Seven quantum particles joined as a network of 9 bonds: bounds from springs

Seven distinguishable particles of mass 1, except that number 1 has mass 2, move in the two-dimensional continuum at zero total momentum. They are bonded along 12, 13, 23, 25, 34, 36, 37, 45, 67, and H = Σpᵢ²/2mᵢ + Σ_bonds v(r), with ħ = 1. Bound the ground-state energy E for v = −1/r and v = r⁴.

Bounds are rounded outwards (lower ones down, upper ones up), and the constants in their formulas in the safe direction. Percentages come from the printed numbers.

If the kinetic energy is at least Σap², with each p conjugate to its bond, then E is at least the sum of the lowest levels e(a) of ap² + v. The naive split divides each particle's 1/2m equally among its bonds. Any springs kr²/2 on the bonds give a split that wastes nothing: if their ground state has ⟨r²⟩ = D on a bond, then a = kD²/2 and p = Σₗ⟨rₗ·r⟩pₗ/⟨r²⟩ (optimized Hall–Post). In the tables D, a and e are rounded down in turn, and sums count each bond of a row. For k = 1 the normal modes' z = ω² solve (z − 1)(z − 3)(z⁴ − 13z³ + 56z² − 92z + 44) = 0, and are 0.800, 1, 2.51, 3, 3.60, 6.09, so Σω = ΣD ≈ 9.576.
bonds | naive a | D | a
12 | 1/8 + 1/6 = 7/24 | 0.94065 | 0.44241
13 | 1/8 + 1/10 = 9/40 | 0.88715 | 0.39351
23 | 1/6 + 1/10 = 4/15 | 0.98454 | 0.48465
25 | 1/6 + 1/4 = 5/12 | 1.15661 | 0.66887
34 | 1/10 + 1/4 = 7/20 | 1.11266 | 0.61900
36, 37 | 1/10 + 1/4 = 7/20 | 1.07310 | 0.57577
45 | 1/4 + 1/4 = 1/2 | 1.19315 | 0.71180
67 | 1/4 + 1/4 = 1/2 | 1.15470 | 0.66666

For v = −1/r, scaling gives e(a) = −1/a. The best springs obey k ∝ 1/D^(3/2), solved by iteration (0.06 s) and rounded.
bond | naive e | e at k = 1 | tuned k | D | a | e
12 | −3.429 | −2.261 | 0.89 | 1.0306 | 0.4726 | −2.116
13 | −4.445 | −2.542 | 1 | 0.9540 | 0.4550 | −2.198
23 | −3.750 | −2.064 | 0.74 | 1.1666 | 0.5035 | −1.987
25 | −2.400 | −1.496 | 0.4 | 1.7630 | 0.6216 | −1.609
34 | −2.858 | −1.616 | 0.43 | 1.6708 | 0.6001 | −1.667
36 (×2) | −2.858 | −1.737 | 0.48 | 1.5497 | 0.5763 | −1.736
45 | −2.000 | −1.405 | 0.34 | 1.9570 | 0.6510 | −1.537
67 | −2.000 | −1.501 | 0.4 | 1.7677 | 0.6249 | −1.601
Summing over bonds gives E ≥ −26.598 (naive), −16.359 (k = 1) and −16.187 (tuned k). Parabolas α + 1.33 kr²/2 that touch v lie above it, so envelope theory gives Σα + Σω ≤ −12.138 + 7.019 × √1.33, and E ≤ −4.043. A Gaussian with variances sD has ⟨H⟩ ≤ 1.7547/s − 9.4436/√s, so E ≤ −12.706 at s = 0.138. Write it as exp(−ρ²/4s). Any function of this hyperradius ρ sees at most −0.58490∇² − 30.618/ρ in 12 dimensions, the operator that reproduces those terms, so E ≤ −13.246.
Thus −16.187 ≤ E ≤ −13.246. Relative to the best upper bound, the three splits fall short by 101%, 24% and 22%, and the envelope misses by 69%. Tuning the springs closes 6% of the gap left at k = 1.

For v = r⁴, scaling gives e(a) ≥ 2.34482 a^(2/3). The best springs obey k ∝ D, solved by iteration (0.06 s) and rounded.
bond | naive e | e at k = 1 | tuned k | D | a | e
12 | 1.031 | 1.36142 | 0.85 | 1.01661 | 0.43923 | 1.35489
13 | 0.867 | 1.25915 | 0.81 | 0.96756 | 0.37914 | 1.22831
23 | 0.971 | 1.44675 | 0.87 | 1.04814 | 0.47788 | 1.43325
25 | 1.308 | 1.79337 | 0.98 | 1.17794 | 0.67989 | 1.81301
34 | 1.164 | 1.70308 | 0.95 | 1.14372 | 0.62134 | 1.70737
36 (×2) | 1.164 | 1.62283 | 0.93 | 1.11011 | 0.57304 | 1.61770
45 | 1.477 | 1.86931 | 1 | 1.20218 | 0.72261 | 1.88818
67 | 1.477 | 1.78942 | 0.98 | 1.17647 | 0.67820 | 1.81001
Summing over bonds gives E ≥ 10.623 (naive), 14.46816 (k = 1) and 14.47042 (tuned k). Parabolas α + 2.84 kr²/2 that touch v lie below it, so envelope theory gives Σα + Σω ≥ −3.876 + 9.220 × √2.84, and E ≥ 11.661. A Gaussian with variances sD has ⟨H⟩ ≤ 2.3052/s + 88.464 s², so E ≤ 14.695 at s = 0.235. Functions of its hyperradius see at most −0.76840∇² + 0.52658 ρ⁴ in 12 dimensions, so E ≤ 14.627.
Thus 14.47042 ≤ E ≤ 14.627. Relative to the best upper bound, the three splits fall short by 27%, 1.1% and 1.1%, and the envelope misses by 20%. Tuning the springs closes 1% of the gap left at k = 1.